Matching powers in a factorization for a well with exponential walls

(a) A particle on the line has H = −d²/dx² + V with V = (9/4)e^(−4x) − (9/2)e^(−2x) − (9/2)e^(−x) + (9/4)e^(2x) (ħ²/2m = 1). E₀ is its lowest energy. Choose the factorization so as to cancel as much of V as possible. Does it give E₀ exactly?
(b) As in (a), with V = (9/4)e^(−4x) − 6e^(−2x) − (9/2)e^(−x) + (7/4)e^x + (9/4)e^(2x).
(c) As in (a), with V = (9/4)e^(−4x) − (15/2)e^(−2x) − (9/2)e^(−x) + (13/4)e^x + (9/4)e^(2x).

Bounds are rounded outwards (lower ones down, upper ones up). Gaps and percentages come from the rounded numbers as printed.

(a) Put y = e^(−x) > 0, so that y′ = −y and V = 9y⁴/4 − 9y²/2 − 9y/2 + 9/(4y²).

For real W(x), integrating ‖ψ′ + Wψ‖² by parts gives H = A†A + U, with A = d/dx + W and U = V + W′ − W². As A†A ≥ 0, E₀ ≥ inf U, and a number lies under U if the difference can be written with no negative term. Take W = ay² + by + k + s/y, and cancel the coefficients in U of
  y⁴: 9/4 − a² = 0, take a = −3/2
  y³: −2ab = 3b = 0, so b = 0
  y²: −2ak − b² − 2a − 9/2 = 3k − 3/2 = 0, so k = 1/2
  y: −2as − 2bk − b − 9/2 = 3s − 9/2 = 0, so s = 3/2

With W = −3y²/2 + 1/2 + 3/(2y),
  W′ = 3y² + 3/(2y) and W² = 9y⁴/4 − 3y²/2 − 9y/2 + 1/4 + 3/(2y) + 9/(4y²)
  U = −1/4
is constant. A annihilates χ = exp(−∫W), and W runs from −∞ to ∞, so χ decays at both ends. So E₀ = −1/4 exactly.

For comparison: take ψ = φ = y^(11/2) e^(−5y), so that ψ′/φ = 5y − 11/2. Averaging over the normalized φ², ⟨yⁿ⁺¹⟩/⟨yⁿ⟩ = (n + 11)/10, so ⟨1/y²⟩ = 10/9, ⟨y⟩ = 11/10, ⟨y²⟩ = 33/25 and ⟨y⁴⟩ = 3003/1250. Then
  kinetic = ⟨25y² − 55y + 121/4⟩ = 33 − 121/2 + 121/4 = 11/4
  potential = ⟨9y⁴/4 − 9y²/2 − 9y/2 + 9/(4y²)⟩ = 27027/5000 − 297/50 − 99/20 + 5/2 = −14923/5000
and E₀ ≤ 11/4 − 14923/5000 = −1173/5000 = −0.2346. That is too high by 0.28% of the zero-point energy (5.48).

(b) Put y = e^(−x) > 0, so that y′ = −y and V = 9y⁴/4 − 6y² − 9y/2 + 7/(4y) + 9/(4y²).

Take W = ay² + by + k + s/y, and cancel the coefficients in U of
  y⁴: 9/4 − a² = 0, take a = −3/2
  y³: −2ab = 3b = 0, so b = 0
  y²: −2ak − b² − 2a − 6 = 3k − 3 = 0, so k = 1
  y: −2as − 2bk − b − 9/2 = 3s − 9/2 = 0, so s = 3/2

With W = −3y²/2 + 1 + 3/(2y),
  W′ = 3y² + 3/(2y) and W² = 9y⁴/4 − 3y² − 9y/2 + 1 + 3/y + 9/(4y²)
  U = 1/(4y) − 1
  y(U + 1) = 1/4 ≥ 0
so E₀ ≥ −1, though not with equality, as U isn't constant.

It pays to cancel less. For W = −3y²/2 + 41/40 + 3/(2y),
  W′ = 3y² + 3/(2y) and W² = 9y⁴/4 − 123y²/40 − 9y/2 + 1681/1600 + 123/(40y) + 9/(4y²)
  U = 3y²/40 − 1681/1600 + 7/(40y)
  y(U + 81/100) = 3y³/40 − 77y/320 + 7/40 = (y − 1)²(3y/40 + 551/3840) + (5/768)(y − 11/5)² ≥ 0
so E₀ ≥ −81/100 = −0.81.

Upper bound. The mean energy of any trial state is at least E₀. Take ψ = φ = y⁶ e^(−5y), so that ψ′/φ = 5y − 6. Averaging over the normalized φ², ⟨yⁿ⁺¹⟩/⟨yⁿ⟩ = (n + 12)/10, so ⟨1/y²⟩ = 10/11, ⟨1/y⟩ = 10/11, ⟨y⟩ = 6/5, ⟨y²⟩ = 39/25 and ⟨y⁴⟩ = 819/250. Then
  kinetic = ⟨25y² − 60y + 36⟩ = 39 − 72 + 36 = 3
  potential = ⟨9y⁴/4 − 6y² − 9y/2 + 7/(4y) + 9/(4y²)⟩ = 7371/1000 − 234/25 − 27/5 + 35/22 + 45/22 = −41279/11000
and E₀ ≤ 3 − 41279/11000 = −8279/11000 < −0.752.

So −0.810 ≤ E₀ ≤ −0.752, a gap of 0.93% of the zero-point energy (6.25). Numerically (uncertified) E₀ ≈ −0.7740. On the same scale the lower bounds −1.000 and −0.810 miss it by 3.6% and 0.58%, and the upper by 0.35%.

(c) Put y = e^(−x) > 0, so that y′ = −y and V = 9y⁴/4 − 15y²/2 − 9y/2 + 13/(4y) + 9/(4y²).

Take W = ay² + by + k + s/y, and cancel the coefficients in U of
  y⁴: 9/4 − a² = 0, take a = −3/2
  y³: −2ab = 3b = 0, so b = 0
  y²: −2ak − b² − 2a − 15/2 = 3k − 9/2 = 0, so k = 3/2
  y: −2as − 2bk − b − 9/2 = 3s − 9/2 = 0, so s = 3/2

With W = −3y²/2 + 3/2 + 3/(2y),
  W′ = 3y² + 3/(2y) and W² = 9y⁴/4 − 9y²/2 − 9y/2 + 9/4 + 9/(2y) + 9/(4y²)
  U = 1/(4y) − 9/4
  y(U + 9/4) = 1/4 ≥ 0
so E₀ ≥ −9/4 = −2.25, though not with equality, as U isn't constant.

It pays to cancel less. For W = −3y²/2 + 38/25 + 3/(2y),
  W′ = 3y² + 3/(2y) and W² = 9y⁴/4 − 114y²/25 − 9y/2 + 1444/625 + 114/(25y) + 9/(4y²)
  U = 3y²/50 − 1444/625 + 19/(100y)
  y(U + 83/40) = 3y³/50 − 1177y/5000 + 19/100 = (3/50)y(y − 1)² + (3/25)(y − 5/4)² + 23y/5000 + 1/400 ≥ 0
so E₀ ≥ −83/40 = −2.075.

Upper bound. Take ψ = φ = y^(13/2) e^(−5y), so that ψ′/φ = 5y − 13/2. Averaging over the normalized φ², ⟨yⁿ⁺¹⟩/⟨yⁿ⟩ = (n + 13)/10, so ⟨1/y²⟩ = 25/33, ⟨1/y⟩ = 5/6, ⟨y⟩ = 13/10, ⟨y²⟩ = 91/50 and ⟨y⁴⟩ = 546/125. Then
  kinetic = ⟨25y² − 65y + 169/4⟩ = 91/2 − 169/2 + 169/4 = 13/4
  potential = ⟨9y⁴/4 − 15y²/2 − 9y/2 + 13/(4y) + 9/(4y²)⟩ = 2457/250 − 273/20 − 117/20 + 65/24 + 75/44 = −173551/33000
and E₀ ≤ 13/4 − 173551/33000 < −2.009.

So −2.075 ≤ E₀ ≤ −2.009, a gap of 0.94% of the zero-point energy (7.03). Numerically (uncertified) E₀ ≈ −2.0429. On the same scale the lower bounds −2.250 and −2.075 miss it by 2.9% and 0.46%, and the upper by 0.48%.